LiBe⁶⁺ at a bond length of 1: a lower bound from the local energy of a combination of Slater functions

An electron moves around these fixed nuclei, with positions (x, y, z) in bohr:
  1: charge 4 at (0, 0, −0.3)
  2: charge 3 at (0, 0, 0.7)
E is the ground-state energy. In atomic units, without the constant repulsion between the nuclei, H = −∇²/2 + V, where V is the sum over the nuclei of −(charge)/(distance from the nucleus). Write Δ for ∇².
A variational calculation with many Gaussians gives E ≈ −11.159 (computed). The task is to prove a lower bound without a basis set.

Terms that are alike share a coefficient, and are written as sums:
  Σ is over all the nuclei
  Σ_A is over nucleus 1
  Σ_B is over nucleus 2
  Σ_K is over the pair (1, 2), 1.0 apart
Inside a sum, a is the electron's distance from the first nucleus and b from the second. So |∇a| = 1 and Δa = 2/a, and c = ∇a·∇b is the cosine of the angle between the directions to the two nuclei. Also r² = x² + y² + z².

For a positive function P, which may have cusps but no kink across a surface, the local energy of φ = P is
  W = Hφ/φ = V − ΔP/(2P).
For any state ψ, integration by parts gives ⟨ψ|H − W|ψ⟩ = ∫|∇ψ − ψ∇φ/φ|²/2 ≥ 0, so E ≥ inf W (Barta's inequality). If P is a linear combination of fixed functions, W ≥ a given bound is one linear constraint on the coefficients for each point, so the best bound comes from linear programs, and needs no integrals. Only a few constraints are active. Adding a multiple of f to P changes W at the rate ((V − W)f − Δf/2)/P. The sum of these rates, weighted by the active constraints' Lagrange multipliers, is the rate at which the best bound starts to change, so it gives the coefficient's sign. The exception is an f that outgrows P far away, as a negative coefficient would then make P negative. Limits are for ε → 0⁺. Where W diverges, the constraint is that its leading coefficient is not negative, and the rates are those of that coefficient. The rates use the printed coefficients. Multipliers and optimized values are only computed. The multipliers add up to 1, apart from those where W diverges, and negligible ones are left out. “Proved” means that P > 0 and W ≥ the bound were verified for all configurations by interval arithmetic on boxes, with 1/r as a coordinate far away, and with each pole bounded through its coefficient. Proved bounds are rounded down, and the gaps and their percentages come from the bounds and E as printed.

Far away, W tends to −k²/2 if P falls off as exp(−kr), so the bound can only approach E if k ≤ √(−2E) ≈ 4.72. Start with equal orbitals on all the nuclei, P = Σ(exp(−4.1a)). At a nucleus, W has a pole with coefficient 4.1/P minus the charge. For one nucleus of each kind:
  nucleus 1: P ≈ 1.017, coefficient 0.031
  nucleus 2: P ≈ 1.017, coefficient 1.031
No pole is negative, and E ≥ −14.3 is proved, which leaves a gap of 3.1 to the computed E. W is lowest at (0, 0, 0.15), 0.45 from nucleus 1, which is constraint (1).

Each new term comes from a scan of simple ones, with exponents and constants sized from the variational calculation. Every candidate in turn is added, with all the coefficients roughly optimized, and is set aside if that fails or makes them very large. One of the rest is picked by how close its bound comes to the computed E, with a penalty for a long formula. The other candidates shown are sampled afterwards, favouring those that gain, but leaving out any that beat it or nearly tie. Pairs of the candidates shown are tried too, though some may be skipped. A pair is kept only if it looks clearly better than those tried that include the term picked and have no tiny coefficient. The search also tries dropping a term that it added earlier. These tries are reported only when they are adopted.

Round 1. About 55 candidates are tried for a term βf, including these:
  f = z² exp(−4.1√(0.1 + r²))/(0.1 + r²), Δf = (2/(0.1 + r²) − 28.7z²/((0.1 + r²)√(0.1 + r²)) − 14z²/(0.1 + r²)² + 16.81r²z²/(0.1 + r²)² + 20.5r²z²/((0.1 + r²)²√(0.1 + r²)) + 8r²z²/(0.1 + r²)³) exp(−4.1√(0.1 + r²)).
  f = z² exp(−6√(0.1 + r²)), Δf = (2 + 36r²z²/(0.1 + r²) + 6r²z²/((0.1 + r²)√(0.1 + r²)) − 42z²/√(0.1 + r²)) exp(−6√(0.1 + r²)).
  f = Σ_K(exp(−4.1a)/(0.3 + b)), Δf = Σ_K((−8.2/(a(0.3 + b)) + 16.81/(0.3 + b) − 2/(b(0.3 + b)²) + 8.2c/(0.3 + b)² + 2/(0.3 + b)³) exp(−4.1a)).
  f = r² exp(−4.1√(0.1 + r²)), Δf = (6 + 16.81r⁴/(0.1 + r²) + 4.1r⁴/((0.1 + r²)√(0.1 + r²)) − 28.7r²/√(0.1 + r²)) exp(−4.1√(0.1 + r²)). It outgrows P far away, so β ≥ 0.
  f = Σ_K(exp(−4.1b)/(0.3 + a)), Δf = Σ_K((−8.2/(b(0.3 + a)) + 16.81/(0.3 + a) − 2/(a(0.3 + a)²) + 8.2c/(0.3 + a)² + 2/(0.3 + a)³) exp(−4.1b)).
  f = Σ_B(a² exp(−6a)), Δf = Σ_B((6 − 36a + 36a²) exp(−6a)).
With all the coefficients optimized again:
  f | rate at (1) | best β | bound
  z² exp(−4.1√(0.1 + r²))/(0.1 + r²) | 6.8 | 0.023 | −14.2
  z² exp(−6√(0.1 + r²)) | 0.11 | no gain (meaning under about 1% of what is left to gain)
  Σ_K(exp(−4.1a)/(0.3 + b)) | 4.4 | 1.7 | −12.4
  r² exp(−4.1√(0.1 + r²)) | −1.9 | no gain
  Σ_K(exp(−4.1b)/(0.3 + a)) | 3.0 | 0.91 | −13.0
  Σ_B(a² exp(−6a)) | 0.20 | 3.4 | −13.9
Keep Σ_K(exp(−4.1a)/(0.3 + b)), so that P = Σ(exp(−4.1a)) + β Σ_K(exp(−4.1a)/(0.3 + b)).
With β = 2, E ≥ −12.36 is proved, which leaves a gap of 1.2.
At the optimum, the active constraint is:
  (1) (0.49, 0, 0.27), 0.65 from nucleus 2: multiplier 1

Round 2. About 55 candidates are tried for a term γf, including these:
  f = Σ_K(exp(−3a − 3b)), Δf = Σ_K((−6/a − 6/b + 18 + 18c) exp(−3a − 3b)).
  f = Σ_A(exp(−4.1a)), Δf = Σ_A((16.81 − 8.2/a) exp(−4.1a)).
  f = Σ_K(exp(−0.82a − 3.28b)), Δf = Σ_K((−1.64/a − 6.56/b + 0.6724(17 + 8c)) exp(−0.82a − 3.28b)).
  f = Σ_K((a + b) exp(−2.05a − 2.05b)), Δf = Σ_K((2/a − 4.1(a + b)/a + 2/b − 4.1(a + b)/b − 8.2(1 + c) + 8.405(1 + c)(a + b)) exp(−2.05a − 2.05b)). It outgrows P far away, so γ ≥ 0.
  f = Σ_K(b exp(−4.1a)), Δf = Σ_K((2/b − 8.2b/a + 16.81b − 8.2c) exp(−4.1a)). It outgrows P far away, so γ ≥ 0.
  f = Σ_K((a − b)² exp(−2.05a − 2.05b)), Δf = Σ_K((4(a − b)/a − 4.1(a − b)²/a − 4(a − b)/b − 4.1(a − b)²/b + 4(1 − c) + 8.405(1 + c)(a − b)²) exp(−2.05a − 2.05b)).
  f = Σ_K((a + b)² exp(−2.05a − 2.05b)), Δf = Σ_K((4(a + b)/a − 4.1(a + b)²/a + 4(a + b)/b − 4.1(a + b)²/b + 4(1 + c) − 16.4(1 + c)(a + b) + 8.405(1 + c)(a + b)²) exp(−2.05a − 2.05b)). It outgrows P far away, so γ ≥ 0.
With all the coefficients optimized again:
  f | rate at (1) | best γ | bound
  Σ_K(exp(−3a − 3b)) | 0.15 | 1.4 | −12.18
  Σ_A(exp(−4.1a)) | −0.11 | −0.41 | −12.31
  Σ_K(exp(−0.82a − 3.28b)) | 0.86 | 0.58 | −12.03
  Σ_K((a + b) exp(−2.05a − 2.05b)) | 1.9 | 0.20 | −12.05
  Σ_K(b exp(−4.1a)) | −0.42 | no gain
  Σ_K((a − b)² exp(−2.05a − 2.05b)) | −0.52 | −1.1 | −11.72
  Σ_K((a + b)² exp(−2.05a − 2.05b)) | 2.5 | 0.13 | −12.12
Keep Σ_K((a − b)² exp(−2.05a − 2.05b)), so that P = Σ(exp(−4.1a)) + β Σ_K(exp(−4.1a)/(0.3 + b)) + γ Σ_K((a − b)² exp(−2.05a − 2.05b)).
With γ = −1 and β = 0.9, E ≥ −11.73 is proved, which leaves a gap of 0.57.
At the optimum, the active constraints are:
  (1) (0.43, 0, −0.17), 0.45 from nucleus 1: multiplier 0.93
  (2) (0, 0, −0.43), 0.13 from nucleus 1: multiplier 0.07

Round 3. About 55 candidates are tried for a term δf, including these:
  f = Σ_K((a + b)² exp(−2.05a − 2.05b)). It outgrows P far away, so δ ≥ 0.
  f = Σ_K(exp(−4.1a)/(1 + b)), Δf = Σ_K((−8.2/(a(1 + b)) + 16.81/(1 + b) − 2/(b(1 + b)²) + 8.2c/(1 + b)² + 2/(1 + b)³) exp(−4.1a)).
  f = Σ_A(exp(−6a)), Δf = Σ_A((36 − 12/a) exp(−6a)).
  f = Σ_K((a² − b²) exp(−6a)), Δf = Σ_K((−36a + 12b²/a + 36a² − 36b² + 24bc) exp(−6a)).
  f = Σ_K(exp(−4.1b)/(0.3 + a)).
With all the coefficients optimized again:
  f | rates at (1), (2) | weighted sum | best δ | bound
  Σ_K((a + b)² exp(−2.05a − 2.05b)) | 0.99, −2.1 | 0.77 | 0.034 | −11.71
  Σ_K(exp(−4.1a)/(1 + b)) | 0.11, −0.099 | 0.095 | 2.9 | −11.54
  Σ_A(exp(−6a)) | −1.2, 3.3 | −0.89 | −0.018 | −11.71
  Σ_K((a² − b²) exp(−6a)) | 1.7, −10 | 0.88 | no gain
  Σ_K(exp(−4.1b)/(0.3 + a)) | −0.38, −0.60 | −0.40 | −0.22 | −11.64
Keep Σ_K(exp(−4.1a)/(1 + b)), so that P = Σ(exp(−4.1a)) + β Σ_K(exp(−4.1a)/(0.3 + b)) + γ Σ_K((a − b)² exp(−2.05a − 2.05b)) + δ Σ_K(exp(−4.1a)/(1 + b)).
With δ = 3, γ = −1.8 and β = −0.3, E ≥ −11.55 is proved, which leaves a gap of 0.39.
At the optimum, the active constraints are:
  (1) (0.36, 0, −0.25), 0.36 from nucleus 1: multiplier 0.78
  (2) (0.2, 0, 0.43), 0.34 from nucleus 2: multiplier 0.22

Round 4. So far k = 4.1. Try other values in P = Σ(exp(−ka)) + β Σ_K(exp(−ka)/(0.3 + b)) + γ Σ_K((a − b)² exp(−0.5ka − 0.5kb)) + δ Σ_K(exp(−ka)/(1 + b)), optimizing the coefficients for each:
  k = 3.4: no bound
  k = 3.7: no bound
  k = 4.1: −11.54
  k = 4.4: −12.10
  k = 4.7: −12.82
So k stays at 4.1.

Round 5. About 50 candidates are tried for a term ηf, including these:
  f = Σ_B(exp(−4.1a)/(1 + a)), Δf = Σ_B((−8.2/(a(1 + a)) + 16.81/(1 + a) − 2/(a(1 + a)²) + 8.2/(1 + a)² + 2/(1 + a)³) exp(−4.1a)).
  f = Σ_K((a + b)² exp(−2.05a − 2.05b)). It outgrows P far away, so η ≥ 0.
  f = Σ_K(ab exp(−2.05a − 2.05b)), Δf = Σ_K((2a/b + 2b/a − 4.1a(2 + c) − 4.1b(2 + c) + 2c + 8.405ab(1 + c)) exp(−2.05a − 2.05b)). It outgrows P far away, so η ≥ 0.
  f = Σ_K(exp(−3a − 3b)).
  f = exp(−4.1√(0.3 + r²)), Δf = (16.81r²/(0.3 + r²) + 4.1r²/((0.3 + r²)√(0.3 + r²)) − 12.3/√(0.3 + r²)) exp(−4.1√(0.3 + r²)).
  f = Σ_A(exp(−6a)).
With all the coefficients optimized again:
  f | rates at (1), (2) | weighted sum | best η | bound
  Σ_B(exp(−4.1a)/(1 + a)) | −0.14, −0.16 | −0.14 | −0.39 | −11.50
  Σ_K((a + b)² exp(−2.05a − 2.05b)) | 0.16, −0.42 | 0.032 | no gain
  Σ_K(ab exp(−2.05a − 2.05b)) | 0.015, −0.023 | 0.0066 | no gain
  Σ_K(exp(−3a − 3b)) | −0.074, 0.74 | 0.11 | 4.1 | −11.35
  exp(−4.1√(0.3 + r²)) | 0.23, 0.15 | 0.21 | 0.11 | −11.52
  Σ_A(exp(−6a)) | −0.92, −0.40 | −0.81 | −0.042 | −11.51
Keep Σ_K(exp(−3a − 3b)), so that P = Σ(exp(−4.1a)) + β Σ_K(exp(−4.1a)/(0.3 + b)) + γ Σ_K((a − b)² exp(−2.05a − 2.05b)) + δ Σ_K(exp(−4.1a)/(1 + b)) + η Σ_K(exp(−3a − 3b)).
With η = 4, δ = 11.6, γ = −1.6 and β = −4.7, E ≥ −11.348 is proved, which leaves a gap of 0.19.
At the optimum, the active constraints are:
  (1) (0.26, 0, −0.2), 0.28 from nucleus 1: multiplier 0.62
  (2) (0.67, 0, 0.49), 0.70 from nucleus 2: multiplier 0.33
  (3) (0, 0, 0.47), 0.23 from nucleus 2: multiplier 0.05

Round 6. About 50 candidates are tried for a term ζf, including these:
  f = Σ_B(exp(−6a)), Δf = Σ_B((36 − 12/a) exp(−6a)).
  f = Σ_K((b − a) exp(−4.1b)), Δf = Σ_K((−2/a + 2/b − 8.2(b − a)/b + 8.2(c − 1) + 16.81(b − a)) exp(−4.1b)).
  f = Σ_K((a + b)² exp(−2.05a − 2.05b)). It outgrows P far away, so ζ ≥ 0.
  f = Σ_B(a exp(−4.1a)), Δf = Σ_B((2/a − 16.4 + 16.81a) exp(−4.1a)). It outgrows P far away, so ζ ≥ 0.
With all the coefficients optimized again:
  f | rates at (1), (2), (3) | weighted sum | best ζ | bound
  Σ_B(exp(−6a)) | −0.059, −0.79, 0.50 | −0.27 | −0.11 | −11.330
  Σ_K((b − a) exp(−4.1b)) | 0.0046, 0.87, 2.5 | 0.41 | 0.15 | −11.303
  Σ_K((a + b)² exp(−2.05a − 2.05b)) | −0.37, 3.8, −1.4 | 0.95 | 0.012 | −11.337
  Σ_B(a exp(−4.1a)) | −0.13, 1.5, 0.22 | 0.43 | 0.066 | −11.330
Keep Σ_K((b − a) exp(−4.1b)), so that P = Σ(exp(−4.1a)) + β Σ_K(exp(−4.1a)/(0.3 + b)) + γ Σ_K((a − b)² exp(−2.05a − 2.05b)) + δ Σ_K(exp(−4.1a)/(1 + b)) + η Σ_K(exp(−3a − 3b)) + ζ Σ_K((b − a) exp(−4.1b)).
With ζ = 0.15, η = 4.5, δ = 13.5, γ = −1.35 and β = −5.55, E ≥ −11.304 is proved, which leaves a gap of 0.15.

In all, P = Σ(exp(−4.1a)) − 5.55 Σ_K(exp(−4.1a)/(0.3 + b)) − 1.35 Σ_K((a − b)² exp(−2.05a − 2.05b)) + 13.5 Σ_K(exp(−4.1a)/(1 + b)) + 4.5 Σ_K(exp(−3a − 3b)) + 0.15 Σ_K((b − a) exp(−4.1b))
gives E ≥ −11.304. The gap is 1.3% of the binding energy, −E.